Squares of spin sums for a Heisenberg magnet on a graph of seven sites and eleven bonds

Site i has spin sᵢ and spin vector Sᵢ (ħ = 1). Enclose the lowest eigenvalue E₀ of
  (a) H = S₁·S₂ + S₁·S₃ + S₂·S₃ + S₂·S₄ + S₃·S₄ + S₃·S₅ + S₃·S₆ + S₄·S₆ + S₅·S₆ + S₅·S₇ + S₆·S₇, with spin 5/2 on sites 1, 2, 4 and 7; 3/2 on sites 3, 5 and 6
  (b) H = 2S₁·S₂ + 2S₁·S₃ + 3S₂·S₃ + S₂·S₄ + 3S₃·S₄ + S₃·S₅ + 2S₃·S₆ + 2S₄·S₆ + S₅·S₆ + 3S₅·S₇ + 3S₆·S₇, with all spins 5/2

Bounds are rounded outwards (lower ones down, upper ones up). Percentages come from the rounded numbers as printed, and those for product states are rounded up.

(a) Each Sᵢ² is a number, so any diagonal may be added to the matrix of couplings. The diagonal (1, 2, 3, 2, 2, 2, 1) makes it positive semidefinite:
  2H + S₁² + 2S₂² + 3S₃² + 2S₄² + 2S₅² + 2S₆² + S₇² = (S₁ + S₂ + S₃)² + (S₂ + S₄)² + (S₃ + S₄ + S₆)² + (S₃ + S₅)² + (S₅ + S₆ + S₇)².
So E₀ ≥ −[35/4 + 2·(35/4) + 3·(15/4) + 2·(35/4) + 2·(15/4) + 2·(15/4) + 35/4]/2 = −315/8 = −39.375. Not every square can vanish:
  (S₁ + S₂ + S₃)² ≥ 3/4, as its spin is at least 1/2.
  (S₃ + S₄ + S₆)² ≥ 3/4, as its spin is at least 1/2.
  (S₅ + S₆ + S₇)² ≥ 3/4, as its spin is at least 1/2.
This adds [3/4 + 3/4 + 3/4]/2, and E₀ ≥ −153/4 = −38.25.

For an upper bound, take coherent spins in a plane, with sites 1 to 7 at 0°, 210°, 150°, 30°, 330°, 270°, 120°. Each bond gives its coupling times sᵢsⱼ times a cosine. Leaving out any zeros, ⟨H⟩ = (25/4)·(−√3/2) + (15/4)·(−√3/2) + (15/4)·(1/2) + (25/4)·(−1) + (15/4)·(−1/2) + (9/4)·(−1) + (9/4)·(−1/2) + (15/4)·(−1/2) + (9/4)·(1/2) + (15/4)·(−√3/2) + (15/4)·(−√3/2) = −83/8 − 35√3/4 ≤ −25.5304. For classical vectors of lengths sᵢ the same identity gives H ≥ −213/8, so no product state is more than 4.3% deeper.

To do better, take the state with
  S₁ + S₄ (spin 5) and S₂ coupled to spin 5/2 up, with scalar product −15 and ⟨S₁ᶻ⟩ = ⟨S₄ᶻ⟩ = 15/7, ⟨S₂ᶻ⟩ = −25/14
  S₃ + S₇ (spin 4) and S₅ + S₆ (spin 3) coupled to spin 1 down, with scalar product −15 and ⟨S₃ᶻ⟩ = −15/16, ⟨S₅ᶻ⟩ = ⟨S₆ᶻ⟩ = 3/4, ⟨S₇ᶻ⟩ = −25/16
In a group of sites at its largest spin p, Sᵢ acts as sᵢ/p times the group's spin, and an inner bond gives sᵢsⱼ. The moments follow from a rule: if spins p and q are coupled to total spin S with Sᶻ = S, the first has the mean z component [S(S+1) + p(p+1) − q(q+1)]/(2S + 2). A bond between separate factors of the state gives ⟨Sᵢᶻ⟩⟨Sⱼᶻ⟩. This gives ⟨H⟩ = −15/2 + (15/7)·(−15/16) + (−25/14)·(−15/16) − 15/2 + (−15/16)·(15/7) − 45/16 − 45/16 + (15/7)·(3/4) + 9/4 − 75/16 − 75/16 = −6381/224 ≤ −28.4866.

Hence −38.25 ≤ E₀ ≤ −28.4866, a gap of 34% of the trial energy's depth below the spectrum's mean (at 0).

(b) The diagonal (2, 3, 6, 3, 3, 4, 6) makes the couplings positive semidefinite:
  2H + 2S₁² + 3S₂² + 6S₃² + 3S₄² + 3S₅² + 4S₆² + 6S₇² = 2(S₁ + S₂ + S₃)² + (S₂ + S₃ + S₄)² + 2(S₃ + S₄ + S₆)² + (S₃ + S₅)² + (1/2)(2S₅ + S₆ + 3S₇)² + (3/2)(S₆ + S₇)².
So E₀ ≥ −[2·(35/4) + 3·(35/4) + 6·(35/4) + 3·(35/4) + 3·(35/4) + 4·(35/4) + 6·(35/4)]/2 = −945/8 = −118.125. Also
  (S₁ + S₂ + S₃)² ≥ 3/4, as its spin is at least 1/2.
  (S₂ + S₃ + S₄)² ≥ 3/4, as its spin is at least 1/2.
  (S₃ + S₄ + S₆)² ≥ 3/4, as its spin is at least 1/2.
This adds [2·(3/4) + 3/4 + 2·(3/4)]/2, and E₀ ≥ −465/4 = −116.25.

For an upper bound, take coherent spins in a plane, with sites 1 to 7 at 0°, 120°, 240°, 0°, 60°, 120°, 270°. Then ⟨H⟩ = (25/2)·(−1/2) + (25/2)·(−1/2) + (75/4)·(−1/2) + (25/4)·(−1/2) + (75/4)·(−1/2) + (25/4)·(−1) + (25/2)·(−1/2) + (25/2)·(−1/2) + (25/4)·(1/2) + (75/4)·(−√3/2) + (75/4)·(−√3/2) = −50 − 75√3/4 ≤ −82.4759. For classical vectors the same identity gives H ≥ −675/8, so no product state is more than 2.4% deeper.

To do better, take the state with
  S₂ and S₁ + S₄ (spin 5) coupled to spin 5/2 up, with scalar product −15 and ⟨S₁ᶻ⟩ = ⟨S₄ᶻ⟩ = 15/7, ⟨S₂ᶻ⟩ = −25/14
  S₅ + S₆ (spin 5) and S₃ + S₇ (spin 5) coupled to spin 0, with scalar product −30
This gives ⟨H⟩ = 2·(−15/2) − 15/2 − 15/2 + 2·(−15/2) + 25/4 + 3·(−15/2) + 3·(−15/2) = −335/4 = −83.75.

Hence −116.25 ≤ E₀ ≤ −83.75, a gap of 39% of the trial energy's depth below the spectrum's mean (at 0).